A sum of squares for the XXZ model on a triangle with three tails

Each site has a spin ½ with Pauli matrices X, Y, Z, and a string is a product of these. Enclose the lowest eigenvalue E₀ of
  (a) H = −2X₁X₂ − 2Y₁Y₂ − 2X₁X₃ − 2Y₁Y₃ + X₁X₄ + Y₁Y₄ − 2X₂X₃ − 2Y₂Y₃ + X₂X₅ + Y₂Y₅ + X₃X₆ + Y₃Y₆ + Z₁Z₂ + Z₁Z₃ + 3Z₁Z₄ + Z₂Z₃ + 3Z₂Z₅ + 3Z₃Z₆
  (b) H = X₁X₂ + Y₁Y₂ + X₁X₃ + Y₁Y₃ + 3X₁X₄ + 3Y₁Y₄ + X₂X₃ + Y₂Y₃ + 3X₂X₅ + 3Y₂Y₅ + 3X₃X₆ + 3Y₃Y₆ + 2Z₁Z₂ + 2Z₁Z₃ − Z₁Z₄ + 2Z₂Z₃ − Z₂Z₅ − Z₃Z₆

Bounds are rounded outwards (lower ones down, upper ones up). Unless stated otherwise, percentages come from the rounded numbers as printed.

(a) Giving each term its own lowest eigenvalue, E₀ ≥ −30. The aim is to write the energy as a constant plus squares A†A, whose means cannot be negative. H is unchanged by the site permutations (1 2 3)(4 5 6) and (1 2)(4 5). Average the ground state over the group that these generate, and write ≃ between operators that then have equal means. Then H ≃ −6X₁X₂ − 6Y₁Y₂ + 3X₁X₄ + 3Y₁Y₄ + 3Z₁Z₂ + 9Z₁Z₄. In A†A, two strings with real coefficients leave a cross term only if they commute, and a relative factor i reverses that. Take
  A₁ = 12 − 3Y₂Y₃ + 8X₃X₆ + 3Y₃Y₆ + 3Z₁Z₃ + 4Z₂Z₃
    A₁² = 251 − 72Y₂Y₃ + 192X₃X₆ + 72Y₃Y₆ + 72Z₁Z₃ + 96Z₂Z₃ − 18Y₂Y₆ + 24X₂X₃ − 48Z₃Z₆ + 24Z₁Z₂ ≃ 251 − 72Y₁Y₂ + 192X₁X₄ + 72Y₁Y₄ + 192Z₁Z₂ − 18Y₁Y₅ + 24X₁X₂ − 48Z₁Z₄
  A₂ = 9Y₂ − 3Y₃ + Y₄ + Y₅ + 3iX₁Z₂ + 2iZ₂X₃ + 6iX₂Z₅
    A₂†A₂ = 141 − 54Y₂Y₃ + 18Y₂Y₄ + 18Y₂Y₅ − 54X₁X₂ − 36X₂X₃ + 108Z₂Z₅ − 6Y₃Y₄ − 6Y₃Y₅ − 12Z₂Z₃ + 2Y₄Y₅ − 12X₂X₅ + 12X₁X₃ ≃ 141 − 54Y₁Y₂ + 6Y₁Y₅ + 18Y₁Y₄ − 78X₁X₂ + 108Z₁Z₄ − 12Z₁Z₂ + 2Y₄Y₅ − 12X₁X₄
Let W = A₁² + 4A₂†A₂, and compare it with the energy term by term:
operator | coefficient in W | in 48H
X₁X₂ | 24 + 4·(−78) = −288 | −288
Y₁Y₂ | −72 + 4·(−54) = −288 | −288
X₁X₄ | 192 + 4·(−12) = 144 | 144
Y₁Y₄ | 72 + 4·18 = 144 | 144
Z₁Z₂ | 192 + 4·(−12) = 144 | 144
Z₁Z₄ | −48 + 4·108 = 384 | 432
Y₁Y₅ | −18 + 4·6 = 6 | 0
Y₄Y₅ | 4·2 = 8 | 0
1 | 251 + 4·141 = 815 | 0
So 48H ≃ W − 815 + 48Z₁Z₄ − 6Y₁Y₅ − 8Y₄Y₅. As ⟨W⟩ ≥ 0 and no string's mean exceeds 1 in size, E₀ ≥ (−815 − 48 − 6 − 8)/48 = −877/48 ≥ −18.2709.

For an upper bound, start from the state with X₁X₄ = Z₁Z₄ = X₂X₅ = Z₂Z₅ = Z₃Z₆ = Y₃Y₆ = −1. With c = cos θ and s = sin θ, U = exp(iθG/2) has U†PU = cP + i·sPG if P anticommutes with G. Apply U in turn for
  G = X₂Z₃Y₆, c₁ = 24/25, s₁ = −7/25
  G = Y₁X₃Z₄, c₂ = 24/25, s₂ = 7/25
  G = Z₁Y₃X₄, c₃ = 24/25, s₃ = 7/25
  G = Z₂Y₃X₅, c₄ = 24/25, s₄ = 7/25
Only products of the fixed strings have nonzero means in the starting state, so ⟨X₁X₂⟩ = −s₁s₂c₃c₄ = 28224/390625, ⟨Y₁Y₂⟩ = s₃s₄ = 49/625, ⟨X₁X₃⟩ = s₂c₄ = 168/625, ⟨Y₁Y₃⟩ = s₃ = 7/25, ⟨X₁X₄⟩ = −c₃ = −24/25, ⟨Y₁Y₄⟩ = −c₂ = −24/25, ⟨X₂X₃⟩ = −s₁c₃ = 168/625, ⟨Y₂Y₃⟩ = s₄ = 7/25, ⟨X₂X₅⟩ = −c₄ = −24/25, ⟨Y₂Y₅⟩ = −c₁ = −24/25, ⟨X₃X₆⟩ = −c₃c₄ = −576/625, ⟨Y₃Y₆⟩ = −c₁c₂ = −576/625, ⟨Z₁Z₂⟩ = 0, ⟨Z₁Z₃⟩ = −s₂s₃c₄ = −1176/15625, ⟨Z₁Z₄⟩ = −c₂c₃ = −576/625, ⟨Z₂Z₃⟩ = s₁c₃s₄ = −1176/15625, ⟨Z₂Z₅⟩ = −c₁c₄ = −576/625, ⟨Z₃Z₆⟩ = −c₁c₂c₃c₄ = −331776/390625. This gives ⟨H⟩ = −2·(28224/390625) − 2·(49/625) − 2·(168/625) − 2·(7/25) − 24/25 − 24/25 − 2·(168/625) − 2·(7/25) − 24/25 − 24/25 − 576/625 − 576/625 − 1176/15625 + 3·(−576/625) − 1176/15625 + 3·(−576/625) + 3·(−331776/390625) ≤ −16.4078.

Hence −18.2709 ≤ E₀ ≤ −16.4078, a gap of 11% of the trial energy's depth below the spectrum's mean (at 0). Numerically (uncertified) E₀ ≈ −17.4320, so the upper bound has 55% of the slack. Of the unrounded lower bound's slack in the ground state, in shares rounded to add up, the squares in turn hold 22%, 24%, and the leftover terms 54%.

(b) Term by term, E₀ ≥ −33. Average as before. Then H ≃ 3X₁X₂ + 3Y₁Y₂ + 9X₁X₄ + 9Y₁Y₄ + 6Z₁Z₂ − 3Z₁Z₄. Take
  A₁ = 8 + X₁X₃ + Y₁Y₃ + X₂X₃ + Y₂Y₃ + 3X₃X₆ + 4Y₃Y₆ + Z₁Z₃ + Z₂Z₃
    A₁² = 95 + 14X₁X₃ + 14Y₁Y₃ + 14X₂X₃ + 14Y₂Y₃ + 48X₃X₆ + 64Y₃Y₆ + 14Z₁Z₃ + 14Z₂Z₃ + 2X₁X₂ + 6X₁X₆ + 2Y₁Y₂ + 8Y₁Y₆ + 6X₂X₆ + 8Y₂Y₆ − 24Z₃Z₆ + 2Z₁Z₂ ≃ 95 + 30X₁X₂ + 30Y₁Y₂ + 48X₁X₄ + 64Y₁Y₄ + 30Z₁Z₂ + 12X₁X₅ + 16Y₁Y₅ − 24Z₁Z₄
  A₂ = 9X₃ − 2X₄ − 2X₅ + X₆ − 2iZ₁Y₃ + 6iZ₃Y₆
    A₂†A₂ = 130 − 36X₃X₄ − 36X₃X₅ + 18X₃X₆ + 36Z₁Z₃ + 108Y₃Y₆ + 8X₄X₅ − 4X₄X₆ − 4X₅X₆ − 12Z₃Z₆ ≃ 130 − 72X₁X₅ + 18X₁X₄ + 36Z₁Z₂ + 108Y₁Y₄ − 12Z₁Z₄
  A₃ = 8Y₃ − Y₄ − 2Y₅ + Y₆ + 2iZ₁X₃ + 2iZ₂X₃ − 7iZ₃X₆
    A₃†A₃ = 127 − 16Y₃Y₄ − 32Y₃Y₅ + 16Y₃Y₆ + 32Z₁Z₃ + 32Z₂Z₃ + 112X₃X₆ + 4Y₄Y₅ − 2Y₄Y₆ − 4Y₅Y₆ − 14Z₃Z₆ + 8Z₁Z₂ ≃ 127 − 48Y₁Y₅ + 16Y₁Y₄ + 72Z₁Z₂ + 112X₁X₄ − 2Y₄Y₅ − 14Z₁Z₄
Let W = 6A₁² + A₂†A₂ + 2A₃†A₃:
operator | in W | in 60H
X₁X₂ | 6·30 = 180 | 180
Y₁Y₂ | 6·30 = 180 | 180
X₁X₄ | 6·48 + 18 + 2·112 = 530 | 540
Y₁Y₄ | 6·64 + 108 + 2·16 = 524 | 540
Z₁Z₂ | 6·30 + 36 + 2·72 = 360 | 360
Z₁Z₄ | 6·(−24) − 12 + 2·(−14) = −184 | −180
X₁X₅ | 6·12 − 72 = 0 | 0
Y₁Y₅ | 6·16 + 2·(−48) = 0 | 0
Y₄Y₅ | 2·(−2) = −4 | 0
1 | 6·95 + 130 + 2·127 = 954 | 0
So 60H ≃ W − 954 + 10X₁X₄ + 16Y₁Y₄ + 4Z₁Z₄ + 4Y₄Y₅. Thus E₀ ≥ (−954 − 10 − 16 − 4 − 4)/60 = −247/15 ≥ −16.4667.

For an upper bound, take the state with X₁X₄ = Y₁Y₄ = X₂X₅ = Y₂Y₅ = X₃X₆ = Y₃Y₆ = −1. Only products of the fixed strings have nonzero means, so ⟨X₁X₂⟩ = ⟨Y₁Y₂⟩ = ⟨X₁X₃⟩ = ⟨Y₁Y₃⟩ = ⟨X₂X₃⟩ = ⟨Y₂Y₃⟩ = ⟨Z₁Z₂⟩ = ⟨Z₁Z₃⟩ = ⟨Z₂Z₃⟩ = 0, ⟨Z₁Z₄⟩ = ⟨Z₂Z₅⟩ = ⟨Z₃Z₆⟩ = −1. This gives ⟨H⟩ = 3·(−1) + 3·(−1) + 3·(−1) + 3·(−1) + 3·(−1) + 3·(−1) + 1 + 1 + 1 = −15.

Hence −16.4667 ≤ E₀ ≤ −15, a gap of 9.8% of the trial energy's depth below the spectrum's mean (at 0). Numerically E₀ ≈ −16.1647, so the upper bound has 79% of the slack. The squares hold 17%, 33%, 20%, and the leftover terms 30%.